Certified bond orders and spin correlations of a ring of 7 sites with bonds to first and second neighbours in the Hubbard model

The seven sites have one orbital each, and the 14 bonds are 1–2–…–7, 1–3, 1–6, 1–7, 2–4, 2–7, 3–5, 4–6 and 5–7. The Hamiltonian is H = −t Σ hᵢⱼ + U Σ nᵢ↑nᵢ↓, where hᵢⱼ = Σσ (c†ᵢσ cⱼσ + h.c.) hops along a bond. Here t = 1 and U = 2, so energies are in units of t.

Consider the lowest state of this finite lattice model with five electrons and total spin S = Sᶻ = 1/2, or the equal mixture if there are several. We bound its expectation values of seven local operators X, such as h₁₂, n₁↑n₁↓ and S₁·S₂. A bond's order is ⟨hᵢⱼ⟩/2.

Bounds are rounded outwards (lower ones down, upper ones up). Ratios and percentages come from the printed numbers.

The one-electron levels are −4, −0.802 (twice), 0.555 (twice) and 2.247 (twice), so five free electrons leave an open shell, with three in the two orbitals at −0.802. A Lanczos vector of spin 1/2 over 735 determinants shows that the lowest doublet has ⟨H⟩ ≤ −9.0176, against −8.7364 for the best determinant found, a correlation energy of 0.2812. So that doublet's ⟨X⟩ lies between the least and greatest values over all moments that obey its ceiling on ⟨H⟩, make ⟨A†B⟩ a positive semidefinite matrix, and have ⟨A†Z⟩ = 0 for Z = Σnᵢ − 5 and the total Sᶻ − 1/2 and S⁺. They are also invariant under the 14 permutations of the sites that preserve H. A and B run over 1, cᵢσ, nᵢ, nᵢ↑nᵢ↓, cᵢ↑cᵢ↓ and the spins Sᵢ and the families below, together with adjoints, spin-rotated images and i ↔ j.

level | added | moments | ⟨H⟩ ≥ | room under the ceiling | room/correlation energy | seconds for all X
1 | nᵢ↓cᵢ↑ on the 7 sites | 45 | −9.4996 | 0.4820 | 171% | 0.8
2 | Sᶻᵢcⱼ↑ + S⁻ᵢcⱼ↓ on the 14 bonds; Sᶻᵢcₖ↑ + S⁻ᵢcₖ↓ on the 7 pairs i, k two bonds apart | 222 | −9.1464 | 0.1288 | 46% | 5.7
3 | c†ⱼ↓cᵢ↑cᵢ↓ on the 14 bonds; c†c and cc on all 21 pairs (the D, Q and G conditions); nᵢcⱼ↑ on the 14 bonds | 656 | −9.0428 | 0.0252 | 9.0% | 59
4 | stationarity conditions, ⟨[H, A†B]⟩ = 0, true of any eigenstate, for A and B of the form cᵢ↑ or nᵢ↓cᵢ↑ | 656 | −9.0418 | 0.0242 | 8.6% | 56

Each end of each interval on ⟨X⟩ has its own verified certificate.

X | level 1 | level 2 | level 3 | level 4 | symmetry-averaged trial state
h₁₂ | [0.78, 1.11] | [0.941, 1.093] | [1.004, 1.075] | [1.018, 1.069] | 1.052
h₁₃ | [0.31, 0.56] | [0.361, 0.457] | [0.378, 0.418] | [0.380, 0.414] | 0.393
h₁₂ − h₁₃ | [0.22, 0.74] | [0.48, 0.72] | [0.589, 0.692] | [0.605, 0.687] | 0.659
n₁↑n₁↓ | [0.015, 0.098] | [0.045, 0.095] | [0.0632, 0.0867] | [0.0709, 0.0822] | 0.0782
S₁·S₂ | [−0.39, 0.28] | [−0.182, −0.107] | [−0.1571, −0.1293] | [−0.1515, −0.1313] | −0.1419
S₁·S₃ | [−0.39, 0.28] | [−0.109, 0.011] | [−0.053, −0.008] | [−0.052, −0.009] | −0.025
S₁·S₄ | [−0.39, 0.28] | [−0.019, 0.058] | [0.0006, 0.0273] | [0.0012, 0.0262] | 0.0116

Level 1 proves that ⟨h₁₂⟩ > ⟨h₁₃⟩. Level 3 proves that the spins on sites 1 and 4 are ferromagnetically correlated. Subtracting level 4's intervals of h₁₂ and h₁₃ would give [0.604, 0.689], 1.04 times as wide as bounding the difference itself. Stationarity narrows the intervals by 4% for S₁·S₃ up to 52% for n₁↑n₁↓.

A worse trial state raises the ceiling. At level 3 the interval for h₁₃ then grows like this:

ceiling raised by | room | interval | width/√room
0 | 0.0252 | [0.378, 0.418] | 0.25
0.03 | 0.0552 | [0.371, 0.430] | 0.25
0.08 | 0.1052 | [0.362, 0.446] | 0.26
0.4 | 0.4252 | [0.322, 0.521] | 0.31

From the first row to the third, the width goes as the room to the power 0.52, near the ½ expected if the least energy at fixed ⟨X⟩ is quadratic in ⟨X⟩.